A particle in a floor plan of 14 rectangles

· A B · · · ·
· C D E F G H
I J K L M · ·
· · N · · · ·

The columns are 1, 2, 2, 1, 2, 2 and 2 wide, and the rows, from the top, 2, 1, 1 and 1 high. Bound the lowest eigenvalue λ of the continuum −∇² in the lettered region, with ψ = 0 on its walls. Which shared edges matter most to the lower bound?

Bounds are rounded outwards (lower ones down, upper ones up). Gaps and losses come from the printed bounds.

Enlarging the region lowers λ, so the enclosing 12×5 box gives λ ≥ π²(1/144 + 1/25) ≥ 0.4633. Rounding it into a disc of the same area 29 also lowers it (Faber–Krahn), so λ ≥ 2.4048²π/29 ≥ 0.6264. Along a wall-to-wall chord of length ℓ, the kinetic energy is at least π²/ℓ² per unit probability. Summed over the axis-parallel chords through a point, 1/ℓ² is 1/121 + 1/25 = 146/3025 in D; 1/64 + 1/25 = 89/1600 in K; 1/121 + 1/16 = 137/1936 in C; 1/64 + 1/16 = 5/64 in J; 1/25 + 1/16 = 41/400 in B; 1/16 + 1/16 = 1/8 in A; and no less in E, F, G, H, I, L, M and N. So λ ≥ 146π²/3025 ≥ 0.4763.

The inscribed 4×4 rectangle ABCDJK gives λ ≤ π²/8 ≤ 1.234. A better trial state mixes the normalized ground states of three rectangles, each extended by zero: u₁ on ABCDJK (4×4, level 1.234), u₂ on CDEFJKLM (7×2, level 2.669) and u₃ on BDKN (2×5, level 2.863). Where they overlap, (∫uᵢuⱼ, ∫∇uᵢ·∇uⱼ) is (0.418, 0.343) for u₁u₂; (0.558, 0.565) for u₁u₃; (0.480, 0.287) for u₂u₃. These are rounded to the safe side, and ψ = 10u₁ + u₂ + u₃ has ∫ψ² ≥ 122.48 and ∫|∇ψ|² ≤ 147.666, so λ ≤ 1.206.

Hersch's method gives each shared edge its own number p, and adds p∫ψ² over that edge to the energy on one side and −p∫ψ² on the other, which changes nothing in total. Each rectangle then separates into intervals with these Robin coefficients at their ends (∞ at walls), and λ is at least the lowest rectangle's level. The table gives each interval's two coefficients and its ground state, with rounded constants and coordinates measured within the rectangle, and adds up the exact levels, each rounded down.

rectangle | x ends: ground state | y ends: ground state | level ≥
A | (∞, −0.12): sin(0.701x) | (−0.08, ∞): sin(0.731(2−y)) | 0.490 + 0.534 = 1.024
B | (0.12, ∞): sin(0.855(2−x)) | (−0.28, ∞): sin(0.550(2−y)) | 0.731 + 0.302 = 1.033
C | (∞, −0.15): sin(0.676x) | (0.58, 0.08): cos(0.758y − 0.65) | 0.457 + 0.574 = 1.031
D | (0.15, 1.3): sin(0.662(2−x) + 0.47) | (0.34, 0.28): cos(0.767y − 0.42) | 0.437 + 0.588 = 1.025
E | (−1.3, 1.2): cosh(1.31(1−x) + 1.6) | (0.14, ∞): sin(1.66(1−y)) | −1.712 + 2.739 = 1.027
F | (−1.2, 2.97): sinh(1.19(2−x) + 0.42) | (−0.01, ∞): sin(1.56(1−y)) | −1.420 + 2.447 = 1.027
G | (−2.97, 2.97): exp(−2.97x) | (∞, ∞): sin(πy) | −8.821 + 9.869 = 1.048
H | (−2.97, ∞): sinh(2.97(2−x)) | (∞, ∞): sin(πy) | −8.821 + 9.869 = 1.048
I | (∞, −2.98): sinh(2.96x) | (∞, ∞): sin(πy) | −8.787 + 9.869 = 1.082
J | (2.98, −0.52): sinh(0.351x + 0.12) | (∞, −0.58): sin(1.08y) | −0.124 + 1.159 = 1.035
K | (0.52, 1.09): cos(0.773x − 0.59) | (1.44, −0.34): sin(0.666y + 0.43) | 0.597 + 0.442 = 1.039
L | (−1.09, 1.22): sinh(1.07(1−x) + 1.4) | (∞, −0.14): sin(1.48y) | −1.154 + 2.179 = 1.025
M | (−1.22, ∞): sinh(1.20(2−x)) | (∞, 0.01): sin(1.58y) | −1.441 + 2.487 = 1.046
N | (∞, ∞): sin(πx/2) | (∞, −1.44): sinh(1.20y) | 2.467 − 1.442 = 1.025

Hence λ ≥ 1.024, set by A. Subdividing tightens this. Each row below uses the optimal p on its grid for the lower bound, and Rayleigh–Ritz with piecewise biquadratic functions for the upper one. Graded parts grow as 1:3:5:… from both ends.

parts per side | numbers p | functions | lower | upper | gap/upper | time
1 | 17 | 35 | 1.030 | 1.105 | 6.8% | 7 ms
2 equal | 90 | 181 | 1.051 | 1.095 | 4.0% | 20 ms
4 equal | 404 | 809 | 1.070 | 1.091 | 1.9% | 40 ms
8 equal | 1704 | 3409 | 1.0803 | 1.0894 | 0.84% | 0.1 s
8 graded | 1704 | 3409 | 1.0841 | 1.0886 | 0.41% | 0.1 s
16 graded | 6992 | 13985 | 1.0870 | 1.0884 | 0.13% | 0.7 s

The certificate's 1.024 closes 86% of the gap between Faber–Krahn's 0.6264 and the upper bound 1.0884.

The undivided rectangles give 1.030 with optimal p. Here one edge at a time is held at p = 0, a plain Neumann cut, and the others are re-optimized.

edge | size of its best p | λ ≥ | loss
K–N | 1.44 | 0.842 | 0.188
D–E | 1.30 | 0.936 | 0.094
D–K | 0.35 | 0.956 | 0.074
C–J | 0.58 | 0.957 | 0.073
B–D | 0.28 | 0.968 | 0.062
K–L | 1.09 | 0.977 | 0.053
J–K | 0.52 | 1.003 | 0.027
I–J | 2.99 | 1.019 | 0.011
C–D | 0.15 | 1.023 | 0.007
A–B | 0.12 | 1.023 | 0.007
L–M | 1.22 | 1.025 | 0.005
E–F | 1.20 | 1.026 | 0.004
A–C | 0.07 | 1.028 | 0.002
E–L | 0.14 | 1.030 | <0.001

No other edge costs more than the last row. The largest p, 2.99 at I–J, isn't the most needed: its two rectangles hold 4.5% of the best trial state, and those of K–N hold 13%.